Raising a lower bound a few operators at a time: one C–C σ bond and one C–H σ bond of oxirene with its C2–H5 bond stretched to 1.20 Å

Oxirene (C₂H₂O, SMILES C1=CO1, with its heavy atoms numbered from the left), with its C2–H5 bond stretched from 1.06 to 1.20 Å. Bond lengths in Å: C1–C2 1.27. We keep 4 electrons in 4 atom-centred combinations of RHF/def2-SVP orbitals, and freeze the other 18. They are 1 = sp(C1→C2), 2 = sp(C2→C1), 3 = sp(C2→H5), 4 = s(H5).

Let a_p and b_p remove an up and a down electron from orbital p, and E_pq = a_p†a_q + b_p†b_q. Then H = Σ h_pq E_pq + ½ Σ (pq|rs) (E_pq E_rs − δ_qr E_ps) is defined by these rounded integrals, with h_pq = h_qp and (pq|rs) = (qp|rs) = (rs|pq). Any others are set to zero. That can drop small repulsion integrals. With that and the rounding, this H is only a model of the active space. Energies are in millihartree.
h11 = −1601, h22 = −1939, h33 = −2039, h44 = −1470, h12 = −643, h13 = 30, h14 = −107, h23 = −79, h24 = 11, h34 = −346
(11|11) = 846, (11|22) = 556, (11|33) = 379, (11|44) = 238, (22|22) = 847, (22|33) = 619, (22|44) = 341, (33|33) = 816, (33|44) = 483, (44|44) = 778
(12|12) = 16, (13|13) = 20, (23|23) = 42, (24|24) = 8, (34|34) = 13
(11|12) = 17, (11|13) = −65, (11|14) = −4, (11|23) = −13, (11|24) = 30, (11|34) = −10, (22|12) = 18, (22|13) = −3, (22|14) = −3, (22|23) = −7, (22|24) = 42, (22|34) = −24, (33|12) = −18, (33|13) = 59, (33|14) = −3, (33|23) = −23, (33|24) = 8, (33|34) = −3, (44|12) = −7, (44|13) = 34, (44|14) = −6, (44|23) = −10, (44|24) = −31, (44|34) = 12
(12|13) = −7, (12|14) = 2, (12|23) = 3, (12|24) = 2, (13|23) = −7, (13|24) = −4, (14|34) = 2, (23|24) = −5, (23|34) = 2, (24|34) = −5

E₀ is the lowest energy of this finite-basis H for 4 electrons with total spin 0. ⟨H⟩ is linear in the moments γ_pq = ⟨E_pq⟩ and Γ(pq|rs) = ⟨E_pq E_rs⟩ − δ_qr γ_ps, the spin-free one- and two-electron reduced density matrices (RDMs). As H is real, we can take the state to be real, with γ_pq = γ_qp and Γ(pq|rs) = Γ(rs|pq) = Γ(qp|sr). Minimizing ⟨H⟩ over all values of the moments that meet a chosen set of necessary conditions is a semidefinite program, and gives a lower bound (the variational 2-RDM method, or bootstrap).

Our operators are the excitations E_pq, the triplet excitations M_pq = √6 b_p†a_q, the singlet pairs S_pq = b_q a_p + b_p a_q, the triplet pairs T_pq = √6 a_q a_p, the hole pairs S† and T†, and c_p = √2 a_p and c†. The square roots only clear fractions. Averaging a state over all directions of its spin leaves γ and Γ unchanged, so we always do so, for trial states too. Then γ and Γ determine the averages of our operators' products. Normal ordering gives
⟨E_pq†E_rs⟩ = δ_pr γ_qs + Γ(qp|rs)
⟨M_pq†M_rs⟩ = 3δ_pr γ_qs − Γ(qp|rs) − 2Γ(qs|rp)
⟨S_pq†S_rs⟩ = Γ(pr|qs) + Γ(ps|qr)
⟨T_pq†T_rs⟩ = Γ(pr|qs) − Γ(ps|qr)
For holes, add 2δ_pq w_rs + 2δ_rs w_pq − δ_ps w_rq − δ_rq w_ps to each Γ(pq|rs), where w = δ − γ.

The N-representability conditions that we impose are:
- Sum rules, two for the number of electrons and one for the total spin: Σ γ_pp = 4, Σ_r Γ(pq|rr) = 3γ_pq and Σ_r Γ(pr|rq) = 0.
- Box bounds: 0 ≤ γ_pp ≤ 2, 0 ≤ Γ(pp|qq) ≤ 4, and any other γ is within ±1 and Γ within ±2.
- ⟨A†A⟩ ≥ 0 for each single operator A above.
- The square O†O has ⟨O†O⟩ ≥ 0 for every real combination O of the operators in a chosen basis, so that their moment matrix ⟨A†B⟩ is positive semidefinite. It has a block for each type of operator, and the constant 1 counts as type E. Complete blocks give the P (S, T), Q (S†, T†) and G (E, M) conditions.

This H is small enough to diagonalize, so we do that first. To make a trial state, we take the main kets of the exact lowest state, and optimize and round their amplitudes. This trial state, which we don't normalize, gives an upper bound. In its kets, pq creates the singlet pair a_p†b_q† + a_q†b_p†, and pp creates a_p†b_p†.
ψ = 500|12 33⟩ + 500|12 34⟩ + 467|11 33⟩ + 451|22 34⟩ + 441|11 34⟩ + 427|22 33⟩ + 326|12 44⟩ + 312|22 44⟩ + 270|11 44⟩ − 28|23 44⟩ + 24|24 33⟩ − 17|13 44⟩ − 16|11 23⟩ − 14|11 22⟩ − 9|14 22⟩ − 9|33 44⟩ + 7|13 22⟩ + 6|14 33⟩
Its energy is U ≈ −6217.235, and its correlation energy, counted from the determinant of its most occupied natural orbitals, is 27. The orbitals hold 1.00, 1.00, 1.17 and 0.83 electrons. By the gap we mean U minus the lower bound, and by a gain or loss a rise or fall of the lower bound. We also solve with complete blocks beforehand, and use that bound and E₀ to judge our progress and decide when to stop.

We start from 41 operators, and add 5 by a quick search that, after each solve, takes the candidate with the highest estimated gain per operator. That gives this basis:
Complete blocks: c, c†
Block E: all but E13, E23, E32, E41 and E42
Block M: all but M13, M14, M24, M31, M32, M41 and M42
Block S: all but S13, S14 and S23
Block S†: all but S13†, S14†, S23† and S24†
Block T: T12, T34
Block T†: T12†, T34†
The bound is then −6268.1.

At each step we look for single operators or small groups that would rule out the current minimizer, and shortlist them, mainly by cheap estimates that use ψ. We try each candidate by solving again, and keep the one that raises the bound most per operator. Those that we show or work through are picked afterwards: the winner, and a sample that favours large gains and violations. Choices are made before rounding, and ties or very near ties are broken arbitrarily. Gains, losses and computed bounds follow from the rounded gaps, so a very small gain or loss shows as zero. Moments, matrix entries, weights and other diagnostics are each rounded from unrounded values, so they can disagree in the last digits, or show as zero when small. Numbers are computed in floating point unless they are called proved. Proved bounds are rounded outwards, and the windows between them come from the printed numbers, as do percentages. By the minimizer we mean the optimal moments, taken near their analytic centre if they aren't unique.

The dual solution is a certificate: it writes ⟨H⟩ as the bound plus nonnegative terms, such as weighted squares. A term's slack is its value in ψ, so the slacks add up to the gap and show where the bound, or ψ, falls short. In a tight certificate, an operator's square can therefore have a large weight only if the operator nearly annihilates ψ. A certificate's split into squares isn't unique, so squares that we quote in different places can come from different splits. If a square averages to −v at the minimizer, forcing it up to zero should raise the bound by about kv²/2, where k is its stiffness. A new operator often gains more than that, since it allows other squares too. One extra solve gives the stiffness of every square: 1/k = gᵀ(∇²Φ)⁻¹g, where g is the gradient of that average with respect to the independent moments, and Φ = −μ Σ log det is the interior-point solver's barrier, summed over the blocks and scalar inequalities, at the central path's point with μ = gap/200.

Step 1. The gap is 50.9. We try 32 candidates, and show 10.
Terms with most slack, taking at most one from each block: the square of E11 + 0.57 E22 + 0.39 E44 − 2.35 + … with weight 414 has 21; the square of c2† + c1† + 0.77 c3† + 0.57 c4† with weight 102 has 5.
(a) The minimizer has Γ(13|43) = 0.37 (−0.01 in ψ; coefficient 0 in ⟨H⟩) and Γ(14|43) = −0.30 (0.03 in ψ; coefficient 4 in ⟨H⟩, counting every term with this moment). For A = E13, B = E34, C = E14 and D = E33,
⟨A†A⟩ = γ33 + Γ(13|31) = 0.62
⟨A†B⟩ = Γ(13|43) = 0.37, ⟨B†B⟩ = γ44 + Γ(34|43) = 1.51
⟨A†C⟩ = γ34 + Γ(13|41) = 0.46, ⟨B†C⟩ = Γ(14|43) = −0.30, ⟨C†C⟩ = γ44 + Γ(14|41) = 0.41
⟨A†D⟩ = Γ(13|33) = −0.17, ⟨B†D⟩ = γ34 + Γ(33|34) = 1.48, ⟨C†D⟩ = Γ(14|33) = −0.13, ⟨D†D⟩ = γ33 + Γ(33|33) = 1.62
So O = A − B − 0.9C + 0.8D has ⟨O†O⟩ = −1.1, against 0.11 in ψ.
Adding E13 would give the enlarged matrix the lowest eigenvalue −0.56, whose eigenvector's square has stiffness 210, which suggests a gain of 33. It gains 31.1.
(b) The minimizer has Γ(12|13) = 0.41 (−0.01 in ψ; coefficient −14 in ⟨H⟩). For A = S11†, B = S23† and C = S22†,
⟨A†A⟩ = 4 − 4γ11 + 2Γ(11|11) = 0.87
⟨A†B⟩ = 2Γ(12|13) = 0.81, ⟨B†B⟩ = 2 − γ22 − γ33 + Γ(22|33) + Γ(23|32) = 0.35
⟨A†C⟩ = 2Γ(12|12) = 0.83, ⟨B†C⟩ = −2γ23 + 2Γ(22|23) = −0.17, ⟨C†C⟩ = 4 − 4γ22 + 2Γ(22|22) = 0.85
So O = A − B − 0.7C has ⟨O†O⟩ = −1.4, against 0.55 in ψ.
Adding S23† would give eigenvalue −0.67 and stiffness 81, so we expect 18. It gains 21.9.
Gains from other candidates: M13 → 28.5; M14 → 4.2; M24 → 9.2; M31 → 23.5; S23 → 18.7; S13† → 16.1; T14† → 1.4; T23† → 3.0.
We keep E13, which moves an electron from sp(C2→H5) to sp(C1→C2). The operator E13 − 1.2 E14 takes an electron from the antibonding combination of sp(C2→H5) and s(H5), φ3 − 1.2φ4 (where φ_p is orbital p), which holds only 0.02 electrons. So its square averages to only 0.030 in ψ, against 0.58 for E13 alone. The new certificate has E13 in the square of E11 + 0.37 E21 − 0.22 E13 + 0.13 E14 − 1.62 + …, with weight 233, and its cross terms with E13 supply −100 of the coefficient −130 of Γ(11|13) in ⟨H⟩.

Step 2. The gap is 19.83. We try 31 candidates, and show 12.
Slack in each block or other part of the certificate, leaving out any that rounds to zero: E 8.6, M 2.6, S 1.0, S† 1.0, c 4.0, c† 2.6.
Terms with most slack: the square of E11 + 0.49 E22 + 0.25 E21 − 1.77 + … with weight 782 has 6; the square of c2 − 0.97 c1 + 0.61 c4 − 0.55 c3 with weight 137 has 4.0; the square of c2† + 0.97 c1† + 0.86 c3† + 0.67 c4† with weight 55 has 2.6.
(a) The minimizer has Γ(23|44) = 0.21 (−0.02 in ψ; coefficient −20 in ⟨H⟩) and Γ(24|34) = 0.12 (0.01 in ψ; coefficient −10 in ⟨H⟩). For A = E23, B = E44, C = E24 and D = E43,
⟨A†A⟩ = γ33 + Γ(23|32) = 0.55
⟨A†B⟩ = Γ(23|44) = 0.21, ⟨B†B⟩ = γ44 + Γ(44|44) = 1.09
⟨A†C⟩ = γ34 + Γ(23|42) = 0.47, ⟨B†C⟩ = Γ(24|44) = 0.07, ⟨C†C⟩ = γ44 + Γ(24|42) = 0.46
⟨A†D⟩ = Γ(23|34) = −0.09, ⟨B†D⟩ = γ34 + Γ(34|44) = 1.32, ⟨C†D⟩ = Γ(24|34) = 0.12, ⟨D†D⟩ = γ33 + Γ(34|43) = 1.76
So O = A − B − 0.9C + 0.8D has ⟨O†O⟩ = −0.43, against 0.11 in ψ.
Adding E23 would give eigenvalue −0.19 and stiffness 89, so we expect 1.6. It gains 4.86.
(b) The minimizer has Γ(11|14) = 0.10 (0.01 in ψ; coefficient −8 in ⟨H⟩) and γ14 = −0.03 (0.03 in ψ; coefficient −214 in ⟨H⟩). For A = S11†, B = S12† and C = S14†,
⟨A†A⟩ = 4 − 4γ11 + 2Γ(11|11) = 0.88
⟨A†B⟩ = −2γ12 + 2Γ(11|12) = −0.99, ⟨B†B⟩ = 2 − γ11 − γ22 + Γ(11|22) + Γ(12|21) = 1.15
⟨A†C⟩ = −2γ14 + 2Γ(11|14) = 0.25, ⟨B†C⟩ = −γ24 + Γ(11|24) + Γ(12|41) = 0.11, ⟨C†C⟩ = 2 − γ11 − γ44 + Γ(11|44) + Γ(14|41) = 0.52
So O = A + 0.8B − 0.6C has ⟨O†O⟩ = −0.19, against 0.27 in ψ.
Adding S14† would give eigenvalue −0.14 and stiffness 120, so we expect 1.2. It gains 1.42.
Gains from other candidates: E41 → 4.80; E42 → 3.73; M13 → 4.02; M24 → 2.77; M41 and M42 → 5.00; S13 and S23 → 4.45; S23 → 3.37; S13† → 0.45; S23† and S24† → 4.95; T24 → 0.34.
We keep E23, which moves an electron from sp(C2→H5) to sp(C2→C1). The operator E23 + E13 puts an electron into the bonding combination of sp(C2→C1) and sp(C1→C2), φ2 + φ1, which already holds 1.99 electrons. So its square averages to only 0.012 in ψ, against 0.59 for E23 alone. The new certificate has E23 in the square of E23 + 0.48 E14 + 0.4 E13 + 0.18 E21 + …, with weight 69, and its cross terms with E23 supply 25 of the coefficient 60 of γ13 in ⟨H⟩.

Step 3. The gap is 14.97. We try 25 candidates, and show 9.
(a) The minimizer has Γ(23|33) = 0.07 (−0.02 in ψ; coefficient −46 in ⟨H⟩) and Γ(13|34) = 0.04 (−0.03 in ψ; coefficient 0 in ⟨H⟩). For A = M14, B = M33, C = M43 and D = M23,
⟨A†A⟩ = 3γ44 − 2Γ(11|44) − Γ(14|41) = 1.33
⟨A†B⟩ = −2Γ(13|34) − Γ(14|33) = −0.05, ⟨B†B⟩ = 3γ33 − 3Γ(33|33) = 1.80
⟨A†C⟩ = −3Γ(14|34) = −0.15, ⟨B†C⟩ = −3Γ(33|34) = −1.73, ⟨C†C⟩ = 3γ33 − 2Γ(33|44) − Γ(34|43) = 1.69
⟨A†D⟩ = −2Γ(12|34) − Γ(14|32) = −1.51, ⟨B†D⟩ = −3Γ(23|33) = −0.21, ⟨C†D⟩ = −Γ(23|34) − 2Γ(24|33) = 0.08, ⟨D†D⟩ = 3γ33 − 2Γ(22|33) − Γ(23|32) = 1.79
So O = A + B + C + 0.8D has ⟨O†O⟩ = −0.52, against 0.057 in ψ.
Adding M14 would give eigenvalue −0.21 and stiffness 210, so we expect 4.6. It gains 5.69.
(b) The minimizer has γ23 = 0.04 (−0.02 in ψ; coefficient −158 in ⟨H⟩) and Γ(12|13) = 0.04 (−0.01 in ψ; coefficient −14 in ⟨H⟩). For A = S11†, B = S22† and C = S23†,
⟨A†A⟩ = 4 − 4γ11 + 2Γ(11|11) = 0.88
⟨A†B⟩ = 2Γ(12|12) = 0.848, ⟨B†B⟩ = 4 − 4γ22 + 2Γ(22|22) = 0.85
⟨A†C⟩ = 2Γ(12|13) = 0.08, ⟨B†C⟩ = −2γ23 + 2Γ(22|23) = −0.13, ⟨C†C⟩ = 2 − γ22 − γ33 + Γ(22|33) + Γ(23|32) = 0.40
So O = A − B − 0.5C has ⟨O†O⟩ = −0.076, against 0.15 in ψ.
Adding S23† would give eigenvalue −0.050 and stiffness 360, so we expect 0.45. It gains 0.94.
Gains from other candidates: E32 → 6.30; E42 → 2.22; M13 → 2.73; M32 and M42 → 4.68; M41 → 0.90; T14 and T24 → 3.81; T13† and T23† → 3.81.
We keep E32, which moves an electron from sp(C2→C1) to sp(C2→H5). The operator E32 − E31 takes an electron from the antibonding combination of sp(C2→C1) and sp(C1→C2), φ2 − φ1, which holds only 0.008 electrons. So its square averages to only 0.0073 in ψ, against 0.43 for E32 alone. The new certificate has E32 in the square of E22 + 0.86 E11 − 0.36 E31 + 0.34 E32 − 1.83 + …, with weight 147.

Step 4. The gap is 8.67. We try 31 candidates, and show 10.
Slack by part: E 4.5, M 0.4, S 1.4, S† 0.5, c 1.4, c† 0.5.
Terms with most slack: the square of E14 − 0.84 E11 − 0.56 E44 + 1.18 + … with weight 97 has 2.1; the square of c1 − 0.97 c2 − 0.7 c4 + 0.58 c3 with weight 52 has 1.3.
The off-diagonal moments that lower the minimizer's energy most, relative to ψ, are Γ(22|24) = −0.04 (0.01 in ψ; coefficient 84 in ⟨H⟩), γ14 = 0.044 (0.029 in ψ; coefficient −214 in ⟨H⟩), γ23 = −0.003 (−0.022 in ψ; coefficient −158 in ⟨H⟩) and Γ(11|13) = 0.014 (0.000 in ψ; coefficient −130 in ⟨H⟩).
add | lowest eigenvector of the enlarged matrix | eigenvalue −v | eigenvector's square in ψ | k | kv²/2 | gain
E41 | 0.5 E41 − 0.5 E44 + 0.3 E32 + 0.3 E22 + … | −0.075 | 0.0063 | 1300 | 3.7 | 5.75
M14 | 0.5 M14 + 0.4 M23 − 0.4 M11 + 0.3 M33 + … | −0.16 | 0.017 | 330 | 4.2 | 5.49
M32, M42 | 0.5 M21 + 0.5 M42 + 0.5 M32 − 0.3 M22 + … | −0.27 | 0.024 | 69 | 2.5 | 3.04
S13 | 0.5 S24 − 0.5 S13 + 0.4 S44 + 0.4 S22 + … | −0.071 | 0.011 | 890 | 2.2 | 3.83
S14 | 0.5 S14 − 0.5 S22 − 0.4 S24 − 0.3 S44 + … | −0.13 | 0.013 | 440 | 3.7 | 5.10
S13† | 0.6 S44† + 0.5 S12† + 0.4 S34† − 0.2 S13† + … | −0.018 | 0.015 | 2800 | 0.45 | 1.04
S13†, S14† | 0.5 S22† − 0.5 S14† − 0.5 S13† + 0.4 S12† + … | −0.17 | 0.013 | 230 | 3.3 | 4.79
S23† | 0.6 S44† − 0.4 S12† + 0.4 S34† − 0.2 S23† + … | −0.017 | 0.017 | 1900 | 0.27 | 0.64
S24† | 0.7 S22† + 0.7 S12† + 0.2 S24† − 0.08 S44† + … | −0.028 | 0.028 | 1300 | 0.51 | 0.83
T13, T24 | 0.7 T12 + 0.5 T24 − 0.4 T13 − 0.2 T34 | −0.059 | 0.0079 | 2600 | 4.5 | 5.22
We keep E41, which moves an electron from sp(C1→C2) to s(H5).

Step 5. The gap is 2.920. We try 29 candidates, and show 11.
Slack by part: E 1.93, M 0.39, S 0.30, S† 0.21, T 0.05, T† 0.04.
(a) The minimizer has Γ(24|34) = 0.06 (0.01 in ψ; coefficient −10 in ⟨H⟩). For A = S44, B = S23, C = S24 and D = S33,
⟨A†A⟩ = 2Γ(44|44) = 0.488
⟨A†B⟩ = 2Γ(24|34) = 0.120, ⟨B†B⟩ = Γ(22|33) + Γ(23|32) = 0.57
⟨A†C⟩ = 2Γ(24|44) = 0.048, ⟨B†C⟩ = Γ(22|34) + Γ(23|42) = 0.483, ⟨C†C⟩ = Γ(22|44) + Γ(24|42) = 0.43
⟨A†D⟩ = 2Γ(34|34) = 0.744, ⟨B†D⟩ = 2Γ(23|33) = −0.027, ⟨C†D⟩ = 2Γ(23|43) = −0.004, ⟨D†D⟩ = 2Γ(33|33) = 1.15
So O = A − 0.7B + 0.6C − 0.6D has ⟨O†O⟩ = −0.093, against 0.029 in ψ.
Adding S23 would give eigenvalue −0.047 and stiffness 1400, so we expect 1.5. It gains 1.360.
(b) The minimizer has Γ(12|21) = 0.559 (0.555 in ψ; coefficient 16 in ⟨H⟩) and Γ(11|22) = 0.560 (0.556 in ψ). For A = M11, B = M22 and C = M31,
⟨A†A⟩ = 3γ11 − 3Γ(11|11) = 1.6785
⟨A†B⟩ = −Γ(11|22) − 2Γ(12|21) = −1.6786, ⟨B†B⟩ = 3γ22 − 3Γ(22|22) = 1.6791
⟨A†C⟩ = −3Γ(11|13) = −0.012, ⟨B†C⟩ = −2Γ(12|23) − Γ(13|22) = 0.071, ⟨C†C⟩ = 3γ11 − 2Γ(11|33) − Γ(13|31) = 1.21
So O = A + B − 0.05C has ⟨O†O⟩ = −0.0025, against 0.0015 in ψ.
Adding M31 would give eigenvalue −0.0042 and stiffness 17000, so we expect 0.15. It gains 0.283.
Gains from other candidates: E42 → 1.292; M24 → 1.230; M41 and M42 → 1.697; M42 → 0.879; S13 and S23 → 1.630; S14 → 1.099; S14† and S23† → 1.480; S23† → 0.340; T14† and T24† → 0.461.
We keep S23, which takes a singlet pair from sp(C2→C1) and sp(C2→H5). The operator S23 − 1.2 S24 takes an electron from the antibonding combination of sp(C2→H5) and s(H5), φ3 − 1.2φ4, which holds only 0.02 electrons. So its square averages to only 0.031 in ψ, against 0.58 for S23 alone. The new certificate has S23 in the square of S12 − 0.78 S22 + 0.47 S34 + 0.23 S23 − 0.22 S24 + …, with weight 68, and its cross terms with S23 supply −7.0 of the coefficient −10 of Γ(23|42) in ⟨H⟩.

Step 6. The gap is 1.560. We try 29 candidates, and show 10.
Slack by part: E 0.72, M 0.43, S 0.27, S† 0.08, T 0.03, T† 0.03.
Terms with most slack: the square of M33 + 0.93 M44 + 0.24 M12 + 0.22 M21 + … with weight 119 has 0.37; the square of E11 + 0.8 E22 + 0.3 E32 − 1.89 + … with weight 497 has 0.28.
Off the diagonal, the energy is lowered most by γ14 = 0.033 (0.029 in ψ; coefficient −214 in ⟨H⟩), Γ(11|13) = 0.0029 (0.0004 in ψ; coefficient −130 in ⟨H⟩), Γ(23|23) = −0.013 (−0.006 in ψ; coefficient 42 in ⟨H⟩) and Γ(24|44) = 0.0185 (0.0155 in ψ; coefficient −62 in ⟨H⟩).
add | eigenvector | −v | in ψ | k | kv²/2 | gain
E42 | 0.5 E42 − 0.4 E41 − 0.4 E21 + 0.3 E22 + … | −0.013 | 0.0029 | 1800 | 0.15 | 0.207
M14 | 0.5 M12 − 0.4 M43 + 0.4 M14 + 0.4 M23 + … | −0.022 | 0.0093 | 930 | 0.23 | 0.343
M32 | 0.6 M22 − 0.5 M21 − 0.4 M33 − 0.06 M32 + … | −0.0041 | 0.0016 | 34000 | 0.29 | 0.411
M32, M41 | 0.6 M21 − 0.5 M34 + 0.4 M32 + 0.4 M41 + … | −0.025 | 0.010 | 740 | 0.23 | 0.557
M41 | 0.6 M22 − 0.5 M44 − 0.4 M33 + 0.05 M41 + … | −0.0028 | 0.0011 | 25000 | 0.10 | 0.214
S13 | 0.5 S13 + 0.5 S44 − 0.4 S22 − 0.3 S23 + … | −0.025 | 0.0032 | 1100 | 0.34 | 0.270
S13† | 0.7 S12† + 0.4 S22† + 0.4 S11† − 0.08 S13† + … | −0.0021 | 0.0013 | 34000 | 0.075 | 0.090
S13†, S14† | 0.5 S22† − 0.5 S13† − 0.4 S14† + 0.3 S12† + … | −0.028 | 0.0037 | 910 | 0.36 | 0.327
S14† | 0.6 S22† − 0.5 S44† − 0.4 S34† − 0.09 S14† + … | −0.0024 | 0.0020 | 21000 | 0.060 | 0.085
T24† | 0.8 T12† − 0.6 T34† − 0.03 T24† | −0.00071 | 0.0012 | 44000 | 0.011 | 0.017
We keep M32, which moves an electron from sp(C2→C1) to sp(C2→H5) and flips its spin. The new certificate has M32 in the square of M22 − 0.77 M21 − 0.75 M33 − 0.07 M32 + …, with weight 69, and its cross terms with M32 supply −21 of the coefficient −46 of Γ(23|33) in ⟨H⟩.

Step 7. The gap is 1.149. We try 26 candidates, and show 10.
Slack by part: E 0.50, M 0.28, S 0.24, S† 0.08, T 0.03, T† 0.02.
Terms with most slack: the square of M33 + 0.8 M44 − 0.46 M22 + 0.46 M21 + … with weight 99 has 0.24; the square of E11 + 0.71 E22 − 0.33 E23 − 1.87 + … with weight 489 has 0.24; the square of S12 − 0.78 S22 + 0.57 S34 − 0.57 S44 + … with weight 56 has 0.15.
(a) The minimizer has Γ(12|42) = 0.014 (0.006 in ψ; coefficient 4 in ⟨H⟩) and Γ(22|24) = 0.0110 (0.0145 in ψ; coefficient 84 in ⟨H⟩). For A = E41, B = E42, C = E22 and D = E21,
⟨A†A⟩ = γ11 + Γ(14|41) = 0.5967
⟨A†B⟩ = γ12 + Γ(14|42) = 0.5796, ⟨B†B⟩ = γ22 + Γ(24|42) = 0.5709
⟨A†C⟩ = Γ(14|22) = 0.0239, ⟨B†C⟩ = Γ(22|24) = 0.0110, ⟨C†C⟩ = γ22 + Γ(22|22) = 1.4456
⟨A†D⟩ = Γ(12|41) = 0.0103, ⟨B†D⟩ = Γ(12|42) = 0.0143, ⟨C†D⟩ = γ12 + Γ(12|22) = 1.4880, ⟨D†D⟩ = γ11 + Γ(12|21) = 1.5543
So O = A − B − 0.7C + 0.65D has ⟨O†O⟩ = −0.0039, against 0.016 in ψ.
Adding E42 would give eigenvalue −0.010 and stiffness 1500, so we expect 0.075. It gains 0.163.
(b) The minimizer has Γ(34|43) = 0.5843 (0.5813 in ψ; coefficient 13 in ⟨H⟩) and Γ(14|43) = 0.021 (0.025 in ψ; coefficient 4 in ⟨H⟩). For A = T34†, B = T13† and C = T14†,
⟨A†A⟩ = 6 − 3γ33 − 3γ44 + Γ(33|44) − Γ(34|43) = 0.0009
⟨A†B⟩ = 3γ14 + Γ(13|34) − Γ(14|33) = 0.0221, ⟨B†B⟩ = 6 − 3γ11 − 3γ33 + Γ(11|33) − Γ(13|31) = 1.286
⟨A†C⟩ = −3γ13 + Γ(13|44) − Γ(14|43) = −0.0079, ⟨B†C⟩ = −3γ34 + Γ(11|34) − Γ(13|41) = −1.452, ⟨C†C⟩ = 6 − 3γ11 − 3γ44 + Γ(11|44) − Γ(14|41) = 1.719
So O = A − 0.24B − 0.2C has ⟨O†O⟩ = −0.0031, against 0.0017 in ψ.
Adding T13† and T14† would give eigenvalue −0.0031 and stiffness 21000, so we expect 0.10. They gain 0.131, and separately they gain 0.000 and 0.008.
Gains from other candidates: M13 → 0.051; M13, M41 and M42 → 0.294; M14 → 0.149; M41 → 0.146; M42 → 0.118; S13 → 0.160; S14† and S23† → 0.218; T23 and T24 → 0.131.
We keep E42, which moves an electron from sp(C2→C1) to s(H5). The operator E42 − E41 takes an electron from the antibonding combination of sp(C2→C1) and sp(C1→C2), φ2 − φ1, which holds only 0.008 electrons. So its square averages to only 0.0093 in ψ, against 0.58 for E42 alone. The new certificate has E42 in the square of E11 + 0.79 E22 + 0.36 E44 + 0.36 E41 − 0.29 E42 − 1.99 + …, with weight 83, and its cross terms with E42 supply −17 of the coefficient −62 of Γ(24|44) in ⟨H⟩.

Step 8. The gap is 0.986. We try 23 candidates, and show 9.
Off the diagonal, the energy is lowered most by γ14 = 0.0319 (0.0290 in ψ; coefficient −214 in ⟨H⟩), Γ(11|24) = −0.006 (−0.002 in ψ; coefficient 60 in ⟨H⟩) and Γ(23|23) = −0.011 (−0.006 in ψ; coefficient 42 in ⟨H⟩).
add | eigenvector | −v | in ψ | k | kv²/2 | gain
M13 | 0.6 M34 + 0.4 M12 + 0.4 M13 + 0.3 M23 + … | −0.0023 | 0.0051 | 1700 | 0.004 | 0.017
M24 | 0.6 M21 − 0.5 M43 + 0.4 M44 − 0.2 M24 + … | −0.0014 | 0.0031 | 5500 | 0.005 | 0.025
M31 | 0.4 M34 − 0.4 M31 + 0.4 M32 − 0.4 M33 + … | −0.010 | 0.0033 | 1900 | 0.10 | 0.220
S13 | 0.6 S44 + 0.5 S13 − 0.4 S23 − 0.3 S22 + … | −0.0082 | 0.0030 | 1700 | 0.057 | 0.147
S14 | 0.5 S24 − 0.5 S34 − 0.5 S14 + 0.3 S44 + … | −0.0058 | 0.0015 | 9900 | 0.17 | 0.117
S13†, S14† | 0.5 S44† − 0.5 S33† + 0.4 S13† + 0.4 S14† + … | −0.0080 | 0.0029 | 2000 | 0.064 | 0.167
S14† | 0.5 S33† − 0.5 S11† − 0.5 S44† − 0.06 S14† + … | −0.00058 | 0.0019 | 110000 | 0.019 | 0.024
T14, T23, T24 | 0.8 T12 + 0.4 T24 − 0.4 T34 − 0.2 T14 + … | −0.0033 | 0.00029 | 18000 | 0.10 | 0.088
T13†, T14†, T23† | 0.8 T34† − 0.4 T13† − 0.4 T12† − 0.2 T23† + … | −0.0033 | 0.00029 | 18000 | 0.10 | 0.088
We keep M31, which moves an electron from sp(C1→C2) to sp(C2→H5) and flips its spin.

Step 9. The gap is 0.766. We try 24 candidates, and show 9.
Terms with most slack: the square of E11 + 0.92 E22 + 0.3 E32 − 1.82 + … with weight 501 has 0.22; the square of M33 + 0.8 M44 − 0.36 M22 + 0.31 M21 + … with weight 104 has 0.18.
add | eigenvector | −v | in ψ | k | kv²/2 | gain
M14 | 0.6 M11 − 0.5 M44 − 0.3 M33 − 0.3 M14 + … | −0.0031 | 0.0023 | 6800 | 0.033 | 0.085
M14, M24 | 0.5 M14 − 0.4 M11 − 0.4 M21 + 0.4 M24 + … | −0.0076 | 0.0032 | 1300 | 0.038 | 0.110
M24 | 0.7 M34 + 0.4 M44 + 0.3 M21 − 0.1 M24 + … | −0.00084 | 0.0021 | 20000 | 0.007 | 0.020
M41 | 0.6 M11 − 0.5 M44 − 0.5 M12 + 0.2 M41 + … | −0.0016 | 0.0015 | 17000 | 0.022 | 0.035
M41, M42 | 0.5 M12 − 0.4 M41 − 0.4 M11 + 0.4 M42 + … | −0.0088 | 0.0017 | 2500 | 0.10 | 0.119
S13 | 0.5 S34 − 0.5 S12 − 0.4 S13 + 0.4 S11 + … | −0.0019 | 0.0014 | 22000 | 0.040 | 0.075
S14 | 0.6 S11 − 0.4 S14 + 0.4 S24 − 0.4 S12 + … | −0.0038 | 0.0014 | 7400 | 0.053 | 0.059
S14† | 0.6 S11† + 0.5 S12† + 0.4 S44† + 0.06 S14† + … | −0.0013 | 0.00079 | 66000 | 0.056 | 0.060
S14†, S23† | 0.6 S11† + 0.5 S44† + 0.4 S12† + 0.3 S34† + … | −0.0021 | 0.0011 | 44000 | 0.10 | 0.088
We keep M14, which moves an electron from s(H5) to sp(C1→C2) and flips its spin.

Step 10. The gap is 0.681. We try 24 candidates, and show 7.
(a) The minimizer has Γ(13|24) = 0.016 (0.008 in ψ; coefficient −8 in ⟨H⟩). For A = T12, B = T34 and C = T24,
⟨A†A⟩ = Γ(11|22) − Γ(12|21) = 0.00098
⟨A†B⟩ = Γ(13|24) − Γ(14|23) = 0.00174, ⟨B†B⟩ = Γ(33|44) − Γ(34|43) = 0.00306
⟨A†C⟩ = Γ(12|24) − Γ(14|22) = −0.0196, ⟨B†C⟩ = Γ(23|44) − Γ(24|43) = −0.0529, ⟨C†C⟩ = Γ(22|44) − Γ(24|42) = 1.28
So O = A − 0.9B − 0.02C has ⟨O†O⟩ = −0.00028, against 0.0031 in ψ.
Adding T24 would give eigenvalue −0.00015 and stiffness 35000, so we expect less than 0.001. It gains 0.001.
(b) The minimizer has Γ(14|22) = 0.0256 (0.0227 in ψ; coefficient −6 in ⟨H⟩) and Γ(11|24) = −0.0046 (−0.0021 in ψ; coefficient 60 in ⟨H⟩). For A = M12, B = M11, C = M42 and D = M41,
⟨A†A⟩ = 3γ22 − 2Γ(11|22) − Γ(12|21) = 1.3356
⟨A†B⟩ = 3γ12 − 3Γ(11|12) = 1.4922, ⟨B†B⟩ = 3γ11 − 3Γ(11|11) = 1.6706
⟨A†C⟩ = −Γ(12|24) − 2Γ(14|22) = −0.0572, ⟨B†C⟩ = −Γ(11|24) − 2Γ(12|41) = −0.0206, ⟨C†C⟩ = 3γ22 − 2Γ(22|44) − Γ(24|42) = 1.721
⟨A†D⟩ = −3Γ(12|14) = −0.0579, ⟨B†D⟩ = −3Γ(11|14) = −0.0347, ⟨C†D⟩ = 3γ12 − 2Γ(12|44) − Γ(14|42) = 1.7374, ⟨D†D⟩ = 3γ11 − 2Γ(11|44) − Γ(14|41) = 1.780
So O = A − 0.9B + 0.44C − 0.4D has ⟨O†O⟩ = −0.0034, against 0.0050 in ψ.
Adding M41 and M42 would give eigenvalue −0.0061 and stiffness 4300, so we expect 0.080. They gain 0.145, and separately they gain 0.063 and 0.013.
Gains from other candidates: M13 → 0.013; M24 → 0.025; M41 → 0.063; S14 → 0.058; T14†, T23† and T24† → 0.077.
We keep M41 and M42.

With 11 operators added, the bound is −6217.771 and the gap is 0.536. We stop here, because little is left to gain in this way.

To judge what completing one block would gain, we can add up kv²/2 over the negative eigenvectors that it would have at the last minimizer:
block | lowest eigenvalue | Σ kv²/2 | gain
M | −0.0046 | 0.024 | 0.046
S | −0.00060 | 0.015 | 0.026
S† | −0.0030 | 0.050 | 0.113
T | −0.0011 | 0.029 | 0.035
T† | −0.0011 | 0.029 | 0.035
Completing every block, which gives all of P, Q and G, would leave a gap of 0.360. Adding the T1 and T2 conditions as well, ⟨O†O + OO†⟩ ≥ 0 for every cubic O, would leave 0.028.

The sum-of-squares certificate for the conditions that we chose, rounded to rational numbers and verified in exact arithmetic, proves E₀ ≥ −6217.772. These are some of its main squares:
weight | operator | slack
839 | E11 + 0.46 E22 + 0.29 E44 − 1.76 + … | 0.10
442 | E22 − 0.45 E21 + 0.45 E12 − 1.11 + … | 0.07
385 | E44 + 0.5 E34 − 0.32 E43 − 1.01 + … | 0.05
197 | M33 + 0.77 M44 − 0.15 M34 + 0.14 M12 + … | 0.04
109 | S12 − 0.64 S22 − 0.49 S11 − 0.12 S33 + … | 0.03
69 | M22 − 0.58 M21 + 0.54 M12 − 0.1 M44 + … | 0.04
The sum E11 + E22 counts the electrons in sp(C1→C2) and sp(C2→C1) together, and that number fluctuates much less than its parts: its variance is 0.0017 in ψ, against 0.44 for E11 alone.

With the trial state, we have proved −6217.772 ≤ E₀ ≤ −6217.234, a window of 0.538, or 2.0% of ψ's correlation energy. Our earlier diagonalization gave E₀ ≈ −6217.263, so the lower bound is off by 0.509 and the upper by 0.029.